Bounding an observable with 2-RDM conditions: 7 electrons in 6 orbitals of Mn(NO)(CO)₃⁺

Mn(NO)(CO)₃⁺, tetrahedral at the metal. Bond lengths in Å: C4–O5 1.15. We keep 7 electrons in 6 localized ROHF/6-31G orbitals of the doublet, and freeze the other 74. Filled in the mean field: 1 = sp(O5), 2 = π(C4–O5), 3 = π′(C4–O5). Half filled: 4 = d(Mn). Empty: 5 = π*′(C4–O5), 6 = π*(C4–O5).

H = Σ h_pq E_pq + ½ Σ (pq|rs)(E_pq E_rs − δ_qr E_ps), where E_pq = a_p†a_q + b_p†b_q, and a and b annihilate up and down electrons. Our bounds are for this finite model, defined by these rounded integrals, with h_pq = h_qp, (pq|rs) = (qp|rs) = (rs|pq) and all others zero. Repulsion integrals under 3 were replaced by their mean field. All energies are in millihartree.
h11 = −4534, h22 = −3984, h33 = −3968, h44 = −1822, h55 = −3095, h66 = −3041, h12 = 1, h13 = −1, h14 = 2, h24 = 105, h26 = 612, h34 = −40, h35 = 627, h45 = 66, h46 = −166, h56 = −4
(11|11) = 908, (11|22) = 630, (11|33) = 624, (11|44) = 161, (11|55) = 477, (11|66) = 465, (22|22) = 628, (22|33) = 572, (22|44) = 195, (22|55) = 493, (22|66) = 519, (33|33) = 621, (33|44) = 196, (33|55) = 529, (33|66) = 484, (44|44) = 743, (44|55) = 250, (44|66) = 258, (55|55) = 562, (55|66) = 510, (66|66) = 549
(12|12) = 73, (13|13) = 72, (15|15) = 45, (16|16) = 43, (23|23) = 26, (24|24) = 3, (25|25) = 15, (26|26) = 150, (35|35) = 156, (36|36) = 14, (45|45) = 3, (46|46) = 12, (56|56) = 23
(11|14) = −6, (11|24) = −32, (11|26) = −203, (11|34) = 12, (11|35) = −208, (11|45) = −13, (11|46) = 33, (22|24) = −23, (22|26) = −114, (22|34) = 8, (22|35) = −100, (22|45) = −11, (22|46) = 32, (33|24) = −20, (33|26) = −95, (33|34) = 9, (33|35) = −113, (33|45) = −12, (33|46) = 29, (44|14) = 5, (44|24) = 14, (44|26) = 38, (44|34) = −6, (44|35) = 40, (44|45) = 24, (44|46) = −63, (55|24) = −7, (55|26) = 7, (55|34) = 3, (55|35) = 14, (55|45) = −10, (55|46) = 23, (66|24) = −6, (66|26) = 18, (66|35) = 11, (66|45) = −8, (66|46) = 25
(12|14) = −7, (12|16) = −53, (13|14) = 3, (13|15) = −54, (14|16) = 5, (23|25) = −9, (23|36) = −8, (23|56) = 18, (24|26) = 18, (24|35) = 15, (25|36) = 14, (25|56) = 3, (26|34) = −6, (26|35) = 124, (26|46) = −6, (34|35) = −7, (35|45) = 3, (35|46) = −6, (36|56) = 4, (45|46) = −4

We want two-sided bounds on A = S2·S5, the spin correlation of π(C4–O5) and π*′(C4–O5), in the lowest doublet. Which conditions matter for it? The variational 2-RDM (two-electron reduced density matrix) lower bound, or bootstrap, is a semidefinite program. Its unknowns are the one- and two-body moments (expectation values), and it minimizes ⟨H⟩ under conditions that the true state meets. The moments that it finds, the minimizer, need not be those of any state. They can be taken real, and averaged over spin rotations. For an open shell, averaging over rotations makes the program smaller but the bound weaker. We start with the sum rules ⟨N⟩ = 7, ⟨E_pq N⟩ = 7⟨E_pq⟩ and ⟨S²⟩ = ¾, and with ⟨O†O⟩ ≥ 0 for every O that removes two electrons (the P condition), adds two (Q) or moves one (G). To bound A, we minimize ⟨A⟩ or ⟨−A⟩ instead, with the ceiling ⟨H⟩ ≤ −16654.73, which is just above the energy of the trial state. At each step we try further conditions, going on to larger ones, up to a limit, if none gains much. We shortlist them by their results, and from that list keep the cheapest that narrows the range at least three quarters as much as the best. Tables also give the gain in the energy bound.

For orbital 1, say, α1 = a1†a1, β1 = b1†b1, α1′ = 1 − α1, n1 = E11, m1 = 2 − n1, q1 = n1 − 1, S1 is its spin, and z1, s1 and d1 project on zero, single and double occupation. A configuration lists the number of electrons in each orbital. We compare with a trial state, here the lowest doublet eigenvector, at −16654.742. Its main configurations, with their weights rounded down, are 222100 93.6%, 211111 2.5%, 220120 1.5%, 202102 1.4%, 212101 0.16%, 221110 0.13%. Numbers are computed in floating point unless they are called proved. Proved bounds are rounded outwards. Unproved energies and gains can be off by 1 in their last digit, as we round them so that they add up. Working uses the printed numbers, an expectation value given without working uses the unrounded moments, and a 0 may be a small number rounded.

The trial state has ⟨A⟩ = 0.00436. Adding λA to H, made Hermitian, would change its energy by λ⟨A⟩ − ½χλ² to second order, with χ = 0.0065 per hartree. So actual states with a small extra energy g can shift ⟨A⟩ by about √(2χg). P, Q and G bound the energy by −16658.066, which is g = 3.336 below the ceiling, and that suggests a range of ±0.00659. Diagonalizing H + λA for all λ shows that actual doublet states within that g shift it by −0.00902 and +0.00611 at most.

Step 1. The range is −0.01129 to 0.01639, a width of 0.02768. We always look at the end that is further from the trial state's value. Here that is the lower end, the minimizer of ⟨A⟩. We show a few of the moments, rounded, in units of 10⁻⁴. We mostly pick ones that differ a lot from the trial state's, or that A or a test below depends on.
moment | meaning | trial state | minimizer
q4 | excess electrons in d(Mn) | 8 | 23
m2q4 | holes in π(C4–O5) times excess electrons in d(Mn) | 12 | −56
m3n5 | holes in π′(C4–O5) times electrons in π*′(C4–O5) | 974 | 1169
S2·S5 | spin correlation of π(C4–O5) and π*′(C4–O5) | 44 | −113
S4·S6 | spin correlation of d(Mn) and π*(C4–O5) | −1 | −225
E53² | a pair from π′(C4–O5) to π*′(C4–O5) | −2468 | −2780
E62² | a pair from π(C4–O5) to π*(C4–O5) | −2357 | −2739
Against the trial state, the minimizer changes the terms of H that move no electrons by +11.48. Among the others, it saves most on moving a pair from π(C4–O5) to π*(C4–O5) (−5.73), then a pair from π′(C4–O5) to π*′(C4–O5) (−4.86).

To find the numbered tests, we scan thousands of simple inequalities at the minimizer, and pick a few that it breaks, favouring short ones with a large estimated gain.

(1) X = α2′ + α3′ − α5 takes integer values, so X(X − 1) ≥ 0.
⟨½X(X − 1)⟩ = ⟨α5 + α2′α3′ − α2′α5 − α3′α5⟩ = 372 + 108 − 156 − 354 = −30, which is impossible. The trial state gives 5.2.

(2) An orbital that is empty or doubly occupied acts as a spin ½ (Anderson's pseudospin), which adding a pair flips. W = ¼[(n2 − 1)(n4 − 1) − (E24² + E42²)] is a product of the pseudospins of π(C4–O5) and d(Mn). It is ¼ or −¾ if neither is singly occupied, and otherwise 0. So W ≤ ¼(1 − s4).
⟨¼(1 − s4) − W⟩ = ⟨¼ − ¼ q4 − ¼ s4 + ¼ m2q4 + ½ E42²⟩ = 2500 − ¼(23) − ¼(9967) + ¼(−56) + ½(−7) = −15, which is impossible. The trial state gives 2.4.

Erdahl's T1 condition is ⟨O†O + OO†⟩ ≥ 0 for any sum O of products of three annihilators. The three-body terms cancel.
(3) This tests the amplitude for moving two electrons from π(C4–O5) and π*′(C4–O5) to π′(C4–O5) and π*(C4–O5) with the T1 operators u = a2b3a5 and v = a3b3a6, writing (u,v) for ⟨u†v + vu†⟩.
(u,u) = ⟨α2β3α5 + α2′β3′α5′⟩ = ⟨α5 + α2′β3′ − α2′α5 − β3′α5⟩ = 372 + 90 − 156 − 230 = 76
(v,v) = ⟨α3β3α6 + α3′β3′α6′⟩ = ⟨α6 + α3′β3′ − α3′α6 − β3′α6⟩ = 355 + 220 − 96 − 105 = 374
(u,v) = ⟨a3†a6†a5a2⟩ = −223
For O = 2u + v, (O,O) = 4(76) + 374 + 4(−223) = −214, which is impossible. The trial state gives 99.

T2 is like T1, but for products of a creator followed by two annihilators. Braces limit O to some orbitals. Three sets in braces give the orbitals for each of O's three factors. We can ask that a few orbitals have a positive reduced density matrix, with only the electron numbers and spins that the other orbitals can complete. Its higher moments are new unknowns, shared with any other condition on those orbitals. The Brillouin conditions are ⟨[H, E_pq]⟩ = 0, which holds in any eigenstate.
A condition's cost is its number of Lagrange multipliers: one for an equation or inequality, and r(r + 1)/2 for each spin block with r rows, which makes 2034 for P, Q and G.
To search for good orbitals for a type of condition, we estimate the gains of many choices for the end that we look at, solve with up to three of the most promising, and list the best for that end. Other candidates may just take the orbitals of a numbered test. In all we solve with 12 conditions, and list 9.
condition | cost | energy gain | least ⟨A⟩ | greatest ⟨A⟩ | width
(1) alone | 1 | 0.005 | −0.00997 | 0.01628 | 0.02625
(3) alone | 1 | 0.000 | −0.00838 | 0.01639 | 0.02477
density matrix of {2,4} | 15 | 0.025 | −0.01086 | 0.01591 | 0.02677
Brillouin conditions | 15 | 0.000 | −0.01128 | 0.01636 | 0.02764
T1 on {3}{3,5}{2,4,6} | 51 | 0.145 | −0.00691 | 0.01320 | 0.02011
density matrix of {2,3,5} | 104 | 0.060 | −0.00861 | 0.01217 | 0.02078
T2 on {2,5,6}†{2,5}{3,5} | 276 | 0.130 | −0.00542 | 0.01283 | 0.01825
density matrices of {2,3,5}, {2,5,6} and {3,5,6} | 312 | 0.231 | −0.00633 | 0.01108 | 0.01741
T2 on {3,5,6} | 423 | 0.138 | −0.00934 | 0.01529 | 0.02463
The Brillouin conditions close 0% of the energy gap, and under 1% of the range. We keep T2 on {2,5,6}†{2,5}{3,5}.

Step 2. We look at the lower end, the minimizer of ⟨A⟩.
moment | meaning | trial state | minimizer
d6 | π*(C4–O5) doubly occupied | 164 | 196
S2·S4 | spin correlation of π(C4–O5) and d(Mn) | 1 | 104
S2·S5 | spin correlation of π(C4–O5) and π*′(C4–O5) | 44 | −54
S4·S6 | spin correlation of d(Mn) and π*(C4–O5) | −1 | −287
E52E63 | electrons from π(C4–O5) to π*′(C4–O5) and from π′(C4–O5) to π*(C4–O5) | 877 | 1699

(4) The spin of π*(C4–O5) can't pair fully with π(C4–O5) and d(Mn) at once. They have spin j ≤ 1, and its product with a spin ½ is at least −(j + 1)/2. So S6·(S2 + S4) ≥ −s6.
⟨s6 + S2·S6 + S4·S6⟩ = 260 + (−216) + (−287) = −243, which is impossible. The trial state gives 89.

(5) The spin of π(C4–O5) can couple to π*(C4–O5) only while that holds one electron, and S2·S6 is −¾ in a singlet and ¼ in a triplet. So S2·S6 ≥ −¾ s6.
⟨¾ s6 + S2·S6⟩ = ¾(260) + (−216) = −21, which is impossible. The trial state gives 17.5.

T2′ extends T2 by letting each of its two squares add its own single annihilators, on any of the same orbitals, to O. Doublet or quartet limits O to that spin.
We solve with 22 conditions, and list 10. From a long list like this one we also drop some at random, but never the best of all for that end.
condition | cost | energy gain | least ⟨A⟩ | greatest ⟨A⟩ | width
(5) alone | 1 | 0.000 | −0.00521 | 0.01283 | 0.01804
density matrix of {2,6} | 15 | 0.000 | −0.00520 | 0.01268 | 0.01788
Brillouin conditions | 15 | 0.000 | −0.00542 | 0.01282 | 0.01824
density matrix of {2,4,6} | 104 | 0.133 | −0.00475 | 0.01214 | 0.01689
quartet T2 on {4,5,6}†{2,5,6}{3,5,6} | 171 | 0.229 | −0.00469 | 0.01204 | 0.01673
density matrices of {1,2,6}, {2,3,6}, {2,4,6} and {2,5,6} | 416 | 0.206 | −0.00462 | 0.01116 | 0.01578
T2′ on {4,5,6}†{2,3}{5,6} | 673 | 0.279 | −0.00455 | 0.01166 | 0.01621
quartet T2 on {2,4,5,6}†{2,4,5,6}{3,4,5,6} | 820 | 0.455 | −0.00376 | 0.01182 | 0.01558
T1 on {2,3,4,5,6} | 875 | 0.436 | −0.00412 | 0.01139 | 0.01551
T2′ on {2,3,5,6}†{3,5}{4,5,6} | 1695 | 0.547 | −0.00416 | 0.01184 | 0.01600
We keep the density matrices of {1,2,6}, {2,3,6}, {2,4,6} and {2,5,6}.

Step 3. We look at the lower end, the minimizer of ⟨A⟩.
moment | meaning | trial state | minimizer
S2·S5 | spin correlation of π(C4–O5) and π*′(C4–O5) | 44 | −46
S3·S4 | spin correlation of π′(C4–O5) and d(Mn) | 0 | −91
S4·S5 | spin correlation of d(Mn) and π*′(C4–O5) | 0 | 116
E42E34 | electrons from π(C4–O5) to d(Mn) and from d(Mn) to π′(C4–O5) | −3 | −384
E52E63 | electrons from π(C4–O5) to π*′(C4–O5) and from π′(C4–O5) to π*(C4–O5) | 877 | 1737

(6) W = 8 S3·S5 + 3 S3·S4 vanishes unless π′(C4–O5) has an unpaired electron. If only orbital 5 has one too, W ≥ −6, and if only 4 has, W ≥ −9/4. If both have, W is 11/4 in the quartet and −25/4 or ¾ in the doublets. So W ≥ −(25/4) s3.
⟨(25/4) s3 + 8 S3·S5 + 3 S3·S4⟩ = (25/4)(294) + 8(−222) + 3(−91) = −211.5, which is impossible. The trial state gives 186.

(7) This tests the amplitude for moving an electron from π(C4–O5) to π′(C4–O5) with the T2 operators u = a4†a3a5, v = b4†b2a5 and w = b4†a3b6.
(u,u) = ⟨α3α4′α5 + α3′α4α5′⟩ = ⟨α5 + α3′α4 − α3′α5 − α4α5⟩ = 367 + 204 − 340 − 225 = 6
(v,v) = ⟨β2β4′α5 + β2′β4α5′⟩ = ⟨α5 + β2′β4 − β2′α5 − β4α5⟩ = 367 + 182 − 82 − 147 = 320
(w,w) = ⟨α3β4′β6 + α3′β4β6′⟩ = ⟨β6 + α3′β4 − α3′β6 − β4β6⟩ = 330 + 143 − 84 − 161 = 228
(u,v) = ⟨a3†b4†b2a4⟩ = −127
(u,w) = ⟨a4†b6†b4a5⟩ = −53
(v,w) = ⟨−a3†b6†b2a5⟩ = −233
For O = 2u + v + w, (O,O) = 4(6) + 320 + 228 + 4(−127) + 4(−53) + 2(−233) = −614, which is impossible. The trial state gives 121.

We solve with 14 conditions, and list 9.
condition | cost | energy gain | least ⟨A⟩ | greatest ⟨A⟩ | width
(7) alone | 1 | 0.057 | −0.00443 | 0.01109 | 0.01552
(7) with any coefficients | 6 | 0.064 | −0.00443 | 0.01107 | 0.01550
Brillouin conditions | 15 | 0.002 | −0.00461 | 0.01116 | 0.01577
T1 on {4}{2,3}{5,6} | 46 | 0.099 | −0.00437 | 0.01098 | 0.01535
density matrix of {3,4,5} | 104 | 0.059 | −0.00447 | 0.01109 | 0.01556
(6) for every choice of orbitals | 120 | 0.009 | −0.00460 | 0.01116 | 0.01576
T1 on {2,3,4,5} | 220 | 0.114 | −0.00435 | 0.01102 | 0.01537
T2 on {2,3,5} | 423 | 0.022 | −0.00449 | 0.01112 | 0.01561
density matrix of {2,3,5,6} | 846 | 1.001 | −0.00204 | 0.00950 | 0.01154
We keep the density matrix of {2,3,5,6}.

Step 4. We look at the lower end, the minimizer of ⟨A⟩.
moment | meaning | trial state | minimizer
S2·S5 | spin correlation of π(C4–O5) and π*′(C4–O5) | 44 | −20
S3·S4 | spin correlation of π′(C4–O5) and d(Mn) | 0 | −92
S4·S5 | spin correlation of d(Mn) and π*′(C4–O5) | 0 | 106
E53² | a pair from π′(C4–O5) to π*′(C4–O5) | −2468 | −2546
E42E34 | electrons from π(C4–O5) to d(Mn) and from d(Mn) to π′(C4–O5) | −3 | −376

(8) This tests the amplitude for moving an electron from π(C4–O5) to π′(C4–O5) with the T2 operators u = a4†a3a5 and v = b4†b2a5.
(u,u) = ⟨α3α4′α5 + α3′α4α5′⟩ = ⟨α5 + α3′α4 − α3′α5 − α4α5⟩ = 343 + 197 − 326 − 208 = 6
(v,v) = ⟨β2β4′α5 + β2′β4α5′⟩ = ⟨α5 + β2′β4 − β2′α5 − β4α5⟩ = 343 + 169 − 80 − 137 = 295
(u,v) = ⟨a3†b4†b2a4⟩ = −125
For O = 4u + v, (O,O) = 16(6) + 295 + 8(−125) = −609, which is impossible. The trial state gives 376.

A triangle inequality says that the probabilities of an occupation pattern on three spin orbitals and of its opposite have a nonnegative sum.
We solve with 17 conditions, and list 10.
condition | cost | energy gain | least ⟨A⟩ | greatest ⟨A⟩ | width
Brillouin conditions | 15 | 0.065 | −0.00195 | 0.00938 | 0.01133
quartet T2 on {2,3,4,5} | 300 | 0.134 | −0.00194 | 0.00930 | 0.01124
density matrices of {1,3,4}, {2,3,4}, {3,4,5} and {4,5,6} | 416 | 0.173 | −0.00169 | 0.00921 | 0.01090
T2 on {3,4,5} | 423 | 0.036 | −0.00196 | 0.00945 | 0.01141
all triangle inequalities | 440 | 0.000 | −0.00204 | 0.00950 | 0.01154
density matrix of {2,3,4,5} | 846 | 0.493 | −0.00099 | 0.00860 | 0.00959
T1 on {2,3,4,5,6} | 875 | 0.397 | −0.00129 | 0.00888 | 0.01017
density matrices of {2,3,4,5} and {2,3,4,6} | 1692 | 0.981 | −0.00017 | 0.00777 | 0.00794
T2 on {3,4,5}†{2,3,4}{2,4,5,6} | 2208 | 0.352 | −0.00149 | 0.00891 | 0.01040
all of T1 | 2695 | 0.508 | −0.00103 | 0.00868 | 0.00971
We keep the density matrices of {2,3,4,5} and {2,3,4,6}.

Step 5. We look at the lower end, the minimizer of ⟨A⟩.
moment | meaning | trial state | minimizer
S2·S3 | spin correlation of π(C4–O5) and π′(C4–O5) | −58 | −6
S2·S5 | spin correlation of π(C4–O5) and π*′(C4–O5) | 44 | −2
S5·S6 | spin correlation of π*′(C4–O5) and π*(C4–O5) | −57 | −6
E42E53 | electrons from π(C4–O5) to d(Mn) and from π′(C4–O5) to π*′(C4–O5) | −258 | −427
E45E64 | electrons from π*′(C4–O5) to d(Mn) and from d(Mn) to π*(C4–O5) | 0 | 114

(9) This tests the amplitude for moving two electrons from π(C4–O5) and π*′(C4–O5) to π′(C4–O5) and π*(C4–O5) with the T1 operators u = a2b4a6, v = a2a4b5 and w = b3a4a6.
(u,u) = ⟨α2β4α6 + α2′β4′α6′⟩ = ⟨α2′ − α2′β4 − α2′α6 + β4α6⟩ = 308 − 161 − 299 + 158 = 6
(v,v) = ⟨α2α4β5 + α2′α4′β5′⟩ = ⟨α2′ − α2′α4 − α2′β5 + α4β5⟩ = 308 − 157 − 80 + 163 = 234
(w,w) = ⟨β3α4α6 + β3′α4′α6′⟩ = ⟨β3′ − β3′α4 − β3′α6 + α4α6⟩ = 316 − 160 − 80 + 152 = 228
(u,v) = ⟨−a6†b4†b5a4⟩ = −37
(u,w) = ⟨−a4†b3†b4a2⟩ = −1
(v,w) = ⟨−a6†b3†b5a2⟩ = −202
For O = 3u + v + w, (O,O) = 9(6) + 234 + 228 + 6(−37) + 6(−1) + 2(−202) = −116, which is impossible. The trial state gives 156.

We solve with 21 conditions, and list 10.
condition | cost | energy gain | least ⟨A⟩ | greatest ⟨A⟩ | width
(9) alone | 1 | 0.018 | −0.00012 | 0.00777 | 0.00789
Brillouin conditions | 15 | 0.044 | −0.00008 | 0.00768 | 0.00776
T1 on {4}{2,3}{5,6} | 46 | 0.063 | −0.00008 | 0.00766 | 0.00774
density matrices of {1,3,4}, {1,4,5} and {1,4,6} | 312 | 0.007 | −0.00015 | 0.00776 | 0.00791
all triangle inequalities | 440 | 0.000 | −0.00017 | 0.00777 | 0.00794
T1 on {4,5}{2,3,4,6}{2,3,5,6} | 573 | 0.113 | 0.00004 | 0.00752 | 0.00748
T1 on {2,3,4,5,6} | 875 | 0.126 | 0.00013 | 0.00748 | 0.00735
quartet T2 on {2,3,5,6}†{1,3,4,5,6}{2,3,4,5,6} | 1830 | 0.099 | 0.00007 | 0.00759 | 0.00752
all of T1 | 2695 | 0.155 | 0.00023 | 0.00743 | 0.00720
T2′ on {2,3,4,5,6}†{2,3,4}{4,5,6} | 5380 | 0.196 | 0.00030 | 0.00741 | 0.00711
We keep all of T1.

Step 6. We look at the lower end, the minimizer of ⟨A⟩. The unit is now 10⁻⁵.
moment | meaning | trial state | minimizer
z1 | sp(O5) empty | 100 | 121
S2·S3 | spin correlation of π(C4–O5) and π′(C4–O5) | −575 | −84
S2·S5 | spin correlation of π(C4–O5) and π*′(C4–O5) | 436 | 23
S5·S6 | spin correlation of π*′(C4–O5) and π*(C4–O5) | −571 | −86
E42E53 | electrons from π(C4–O5) to d(Mn) and from π′(C4–O5) to π*′(C4–O5) | −2581 | −4182

(10) X = β1′ + β4 − α1′ takes integer values, so X(X − 1) ≥ 0.
⟨½X(X − 1)⟩ = ⟨α1′ − α1′β1′ − α1′β4 + β1′β4⟩ = 122 − 121 − 75 + 56 = −18, which is impossible. The trial state gives 0.1.

The stability condition is ⟨[O†, [H, O]]⟩ ≥ 0 for every combination O of the E_pq, which keeps N and S and so can't lower the energy.
We solve with 11 conditions, and list 9.
condition | cost | energy gain | least ⟨A⟩ | greatest ⟨A⟩ | width
(10) alone | 1 | 0.001 | 0.00024 | 0.00743 | 0.00719
Brillouin conditions | 15 | 0.037 | 0.00032 | 0.00735 | 0.00703
doublet T2 on {1}†{1,4}{4,5} | 28 | 0.005 | 0.00025 | 0.00743 | 0.00718
density matrices of {1,2,4}, {1,3,4}, {1,4,5} and {1,4,6} | 416 | 0.009 | 0.00026 | 0.00742 | 0.00716
stability condition | 666 | 0.000 | 0.00023 | 0.00743 | 0.00720
quartet T2 on {1,2,3,4}†{1,3,5,6}{2,3,5,6} | 820 | 0.001 | 0.00023 | 0.00743 | 0.00720
density matrix of {1,3,4,6} | 846 | 0.053 | 0.00036 | 0.00735 | 0.00699
doublet T2 on {2,3,4,5,6}†{2,3,4,6}{2,3,4,5,6} | 7260 | 0.255 | 0.00078 | 0.00692 | 0.00614
T2 on {2,3,4,5,6}†{2,3,4,6}{2,3,4,5,6} | 8535 | 0.255 | 0.00080 | 0.00692 | 0.00612
We keep doublet T2 on {2,3,4,5,6}†{2,3,4,6}{2,3,4,5,6}.

For comparison, we add whole conditions to P, Q and G in place of ours.
condition | cost | energy gap | width | width with the Brillouin conditions too
all of T1 | 2695 | 2.547 | 0.01483 | 0.01482
all of T2′ | 30201 | 0.726 | 0.00715 | 0.00715

For the member of the multiplet with Sz = S, which S₊ annihilates, instead of the average over rotations, P, Q and G alone would cost 5772 and leave an energy gap of 2.804.

For the conditions that we kept, the Lagrange multipliers write A and −A as constants plus terms with nonnegative expectation values (sum-of-squares certificates, too long to print). Rounding them and the trial state, checking in exact arithmetic and rounding the result outwards proves 0.00078 ≤ ⟨A⟩ ≤ 0.00693.